Building the Kantorovich potential of five electrons on 9 sites of a triangular lattice

A finite lattice model has five electrons, at most one per site. Along two unit vectors at 60°, the sites are A (2,0), B (1,1), C (2,1), D (0,2), E (1,2), F (2,2), G (3,2), H (0,3), J (2,3):

    A
   B C
  D E F G
   H   J

The Coulomb pair energy 100/r is rounded to w = 100, 58, 50, 38, 33 at squared distances r² = 1, 3, 4, 7, 9. The mean occupations are ρ = A 0.8, B 0.4, C 0.2, D 0.2, E 0.4, F 0.7, G 0.8, H 0.8, J 0.7. A plan is a mixture of configurations (lists of occupied sites) with these means, and V is the least mean repulsion of any plan. No quantum state with these occupations has less.

The pair energies are
    B   C   D   E   F   G   H   J
A 100 100  50  58  50  38  38  33
B     100 100 100  58  38  58  38
C          58 100 100  58  50  50
D             100  50  33 100  38
E                 100  50 100  58
F                     100  58 100
G                          38 100
H                              50

Given any potential u on the sites, call a configuration's repulsion minus its sum of u its net energy. If c is the lowest of the 126 net energies, averaging gives V ≥ c + Σ u_i ρ_i. Start from the Fermi–Amaldi potential, 4/5 of Σ_{j≠i} w_ij ρ_j, rounded: u = A 170, B 243, C 290, D 240, E 286, F 264, G 203, H 184, J 218. The lowest is CDEGJ, with c = 645 − 290 − 240 − 286 − 203 − 218 = −592, so V ≥ −592 + 1100.6 = 508.6.

If every lowest configuration has at most k electrons in a set S, but ρ(S) > k, raising u on S by δ gains δ(ρ(S) − k), until a fuller configuration ties. Each step scans many sets for an S with a large gain. It lists the configurations that are lowest, then one that ties with them soonest and its present net energy.
1. S = AFGH has ρ = 3.1 but gets 1 from CDEGJ. CDFGH has 3 there, at 645 − 290 − 240 − 264 − 203 − 184 = −536, so δ = 56/2 = 28. Now u = (198, 243, 290, 240, 286, 292, 231, 212, 218), c = −620, V ≥ 567.4.
2. S = EFHJ has ρ = 2.6 but gets 2 from CDEGJ, CDFGH. CDFHJ has 3 there, at 654 − 290 − 240 − 292 − 212 − 218 = −598, so δ = 22. Now u = (198, 243, 290, 240, 308, 314, 231, 234, 240), c = −664, V ≥ 580.6.
3. S = FGJ has ρ = 2.2 but gets 2 from CDEGJ, CDFGH, CDFHJ. ADFGJ has 3 there, at 592 − 198 − 240 − 314 − 231 − 240 = −631, so δ = 33. Now u = (198, 243, 290, 240, 308, 347, 264, 234, 273), c = −730, V ≥ 587.2.
4. S = ABEGHJ has ρ = 3.9 but gets at most 3 from ADFGJ, CDEGJ, CDFGH, CDFHJ. ADEGJ has 4 there, at 558 − 198 − 240 − 308 − 264 − 273 = −725, so δ = 5. Now u = (203, 248, 290, 240, 313, 347, 269, 239, 278), c = −745, V ≥ 591.7.
5. S = AB has ρ = 1.2 but gets at most 1 from ADEGJ, ADFGJ, CDEGJ. ABFHJ has 2 there, at 583 − 203 − 248 − 347 − 239 − 278 = −732, so δ = 13. Now u = (216, 261, 290, 240, 313, 347, 269, 239, 278), c = −758, V ≥ 594.3.
6. S = ACEFGHJ has ρ = 4.4 but gets 4 from ABFHJ, ADEGJ, ADFGJ. AEFGH has 5 there, at 630 − 216 − 313 − 347 − 269 − 239 = −754, so δ = 4. Now u = (220, 261, 294, 240, 317, 351, 273, 243, 282), c = −774, V ≥ 595.9.
7. S = GHJ has ρ = 2.3 but gets 2 from ABFHJ, ADEGJ, ADFGJ, AEFGH. BCGHJ has 3 there, at 580 − 261 − 294 − 273 − 243 − 282 = −773, so δ = 1. Now u = (220, 261, 294, 240, 317, 351, 274, 244, 283), c = −776, V ≥ 596.2.
8. S = AGHJ has ρ = 3.1 but gets 3 from ABFHJ, ADEGJ, ADFGJ, AEFGH, BCGHJ. AEGHJ has 4 there, at 563 − 220 − 317 − 274 − 244 − 283 = −775, so δ = 1. Now u = (221, 261, 294, 240, 317, 351, 275, 245, 284), c = −779, V ≥ 596.3.

The lowest configurations can now be mixed into ρ, and such a plan attains the bound:
probability | configuration | repulsion | sum of u
0.3 | AEFGH | 58 + 50 + 38 + 38 + 100 + 50 + 100 + 100 + 58 + 38 = 630 | 1409
0.2 | ABFHJ | 100 + 50 + 38 + 33 + 58 + 58 + 38 + 58 + 100 + 50 = 583 | 1362
0.2 | ADFGJ | 50 + 50 + 38 + 33 + 50 + 33 + 38 + 100 + 100 + 100 = 592 | 1371
0.2 | BCGHJ | 100 + 38 + 58 + 38 + 58 + 50 + 50 + 38 + 100 + 50 = 580 | 1359
0.1 | AEGHJ | 58 + 38 + 38 + 33 + 50 + 100 + 58 + 38 + 100 + 50 = 563 | 1342
Hence V = 0.3·630 + 0.2·583 + 0.2·592 + 0.2·580 + 0.1·563 = 596.3, which is 91.22 below the mean field, Σ_{i<j} w_ij ρ_i ρ_j = 687.52. Relative to that 91.22, the gap was 96% initially, 17% after step 2, 5.0% after step 4, 0.44% after step 6 and 0.11% after step 7.

A state with this density exceeds V by its mean net energy above c. The next configurations are BFGHJ (1 above), ABFGH (2 above), ADFGH (2 above), ADEFJ (3 above), ADEFG (4 above) and ADFHJ (5 above). So any state with this density, quantum or classical, whose repulsion is at most 596.4 has at least 90% of its probability on the six lowest ones.